Bounds on the magnetization curve of the mixed-spin (3/2, 1) Heisenberg antiferromagnet on the triangular kagome lattice, J = (1, 1)

Spins 3/2 (A sites) and 1 (B sites) sit on the infinite triangular kagome lattice (a kagome lattice with a small triangle set into each triangle). Its 2D cell has nine sites (A1 to A3, B1 to B6), and B5(0,−1) is B5 shifted by (0,−1) cells. Each cell's 18 bonds form two symmetry classes:
class 1, J₁ = 1: A1–B1, A1–B3, A1–B5(0,−1), A1–B6(0,−1), A2–B1, A2–B2, A2–B4, A2–B5, A3–B2, A3–B3, A3–B4(−1,0), A3–B6(−1,0) (making a connected net)
class 2, J₂ = 1: B1–B2, B1–B3, B2–B3, B4–B5, B4–B6, B5–B6 (making triangles)
H = Σ J Sᵢ·Sⱼ − h Σ Sᶻᵢ counts each bond once, with ħ = 1. Bound the ground-state energy per site e at every h ≥ 0, and the field h* at which all spins become polarized.

Decimal bounds and ranges are rounded outwards (lower ends down, upper ends up), the cone's coefficient of sin²θ up and its highest h down. Gaps and the trial energy's size come from the rounded bounds.

Let c₁, c₂ be the mean of ⟨S·S⟩ over each class, and m that of ⟨Sᶻ⟩, which by site letter is m = (1/3)m(A) + (2/3)m(B). Then e = (4/3)c₁ + (2/3)c₂ − hm. A piece with total spin T has Tᶻ ≤ T, so any rising line under its levels, plotted against T, is an operator inequality in Tᶻ. Averaged over the piece's symmetry copies, it holds for these means in any state. S₁, S₂, … are a piece's spins as listed, and a sum of spins shares its letter with its quantum number.

The bond B1–A1 has levels −5/2, −1, 3/2 at T = 1/2, 3/2, 5/2, so c₁ ≥ max[−5/2, (3/2)m(A) + (3/2)m(B) − 13/4, (5/2)m(A) + (5/2)m(B) − 19/4].
The bond B1–B2 has levels −2, −1, 1 at T = 0, 1, 2, so c₂ ≥ max[−2, 2m(B) − 2, 4m(B) − 3].
(a) On the triangle {B1, B2, A2}, T = S₁+S₂+S₃ gives S₁·S₂ + S₁·S₃ + S₂·S₃ = (1/2)T(T+1) − 31/8. Its lowest level for each T is −7/2, −2, 1/2, 4 at T = 1/2, 3/2, 5/2, 7/2, and Tᶻ averages to m(A) + 2m(B). So
  2c₁ + c₂ ≥ max[−7/2, (3/2)m(A) + 3m(B) − 17/4, (5/2)m(A) + 5m(B) − 23/4, (7/2)m(A) + 7m(B) − 33/4].

Minimizing e under these, with c₁ ≤ 3/2, c₂ ≤ 1, |m(A)| ≤ 3/2 and |m(B)| ≤ 1, gives a broken line:
h | optimal c₁, c₂ | optimal m(A), m(B) | e ≥
0 to 3 | −5/4, −1 | −1/2, 1/2 | −7/3 − (1/6)h
3 to 5 | −1/2, −1 | 1/2, 1/2 | −4/3 − (1/2)h
5 to 7 | 3/4, −1 | 3/2, 1/2 | 1/3 − (5/6)h
above 7 | 3/2, 1 | 3/2, 1 | 8/3 − (7/6)h
As e is concave in h, and its slope is at least −7/6, only the corners need proof, each by a positive combination of the inequalities:
  h = 0: e = (2/3)(2c₁ + c₂) ≥ −7/3
  h = 3: e = (1/3)(4c₁ + 2c₂ − 3m(A) − 6m(B)) ≥ −17/6
  h = 5: e = (1/3)(4c₁ + 2c₂ − 5m(A) − 10m(B)) ≥ −23/6
  h = 7: e = (1/3)(4c₁ + 2c₂ − 7m(A) − 14m(B)) ≥ −11/2

Trial states give upper bounds. In the cone state the spins have azimuth 0° at A1, 315° at A2, 345° at A3, 150° at B1, 120° at B2, 210° at B3, 180° at B4, 90° at B5, 150° at B6, advancing by 0° and 300° per cell along the axes, and one polar angle θ. So e ≤ −1.3891 sin²θ + (8/3) cos²θ − (7/6)h cos θ, which is least at cos θ ≈ 0.1438 h, up to 1.
State 1 has A1, A2 and A3 down and the rest up: c₁ = −3/2, c₂ = 1 and m = 1/6, so e ≤ −4/3 − (1/6)h.
State 2 has each class-2 triangle at its lowest level with T = Tᶻ = 0, and the other spins up: c₁ = 0, c₂ = −1 and m = 1/2, so e ≤ −2/3 − (1/2)h.
State 3 has all spins up: c₁ = 3/2, c₂ = 1 and m = 7/6, so e ≤ 8/3 − (7/6)h.

The pieces are added one at a time below. Gaps are relative to 1.389, the size of the trial energy at h = 0. The last column is what the inequalities allow once e is at most the trial energy, before that is rounded.
h | e ≥ from bonds | with (a) | e ≤ | gap | m over its saturated value
0 | −4.667 | −2.334 | −1.389 (cone) | 68% | ≤ 0.42
1 | −4.834 | −2.500 | −1.500 (state 1) | 72% | ≤ 0.50
2 | −5.000 | −2.667 | −1.724 (cone) | 68% | ≤ 0.61
3 | −5.167 | −2.834 | −2.166 (state 2) | 48% | ≤ 0.72
4 | −5.334 | −3.334 | −2.731 (cone) | 43% | 0.08 to 0.80
5 | −5.667 | −3.834 | −3.486 (cone) | 25% | 0.27 to 0.87
6 | −6.000 | −4.667 | −4.409 (cone) | 19% | 0.49 to 0.94

Above h = 7 the lower bound equals the polarized state's energy, so h* ≤ 7. The cone is lower than that state up to h = 6.952. Small tilts εu, with u = 0, −2, −2, 0, 3, 0, 3, 0, 0 on A1, A2, A3, B1, B2, B3, B4, B5, B6, do better. As Σ(uᵢ − uⱼ)² is 116 and 36 by class, they change a cell's energy by ε²/2 times hΣSᵢuᵢ² − ΣJSᵢSⱼ(uᵢ − uⱼ)² = 30h − 210, which is negative for h < 7. So h* = 7 exactly.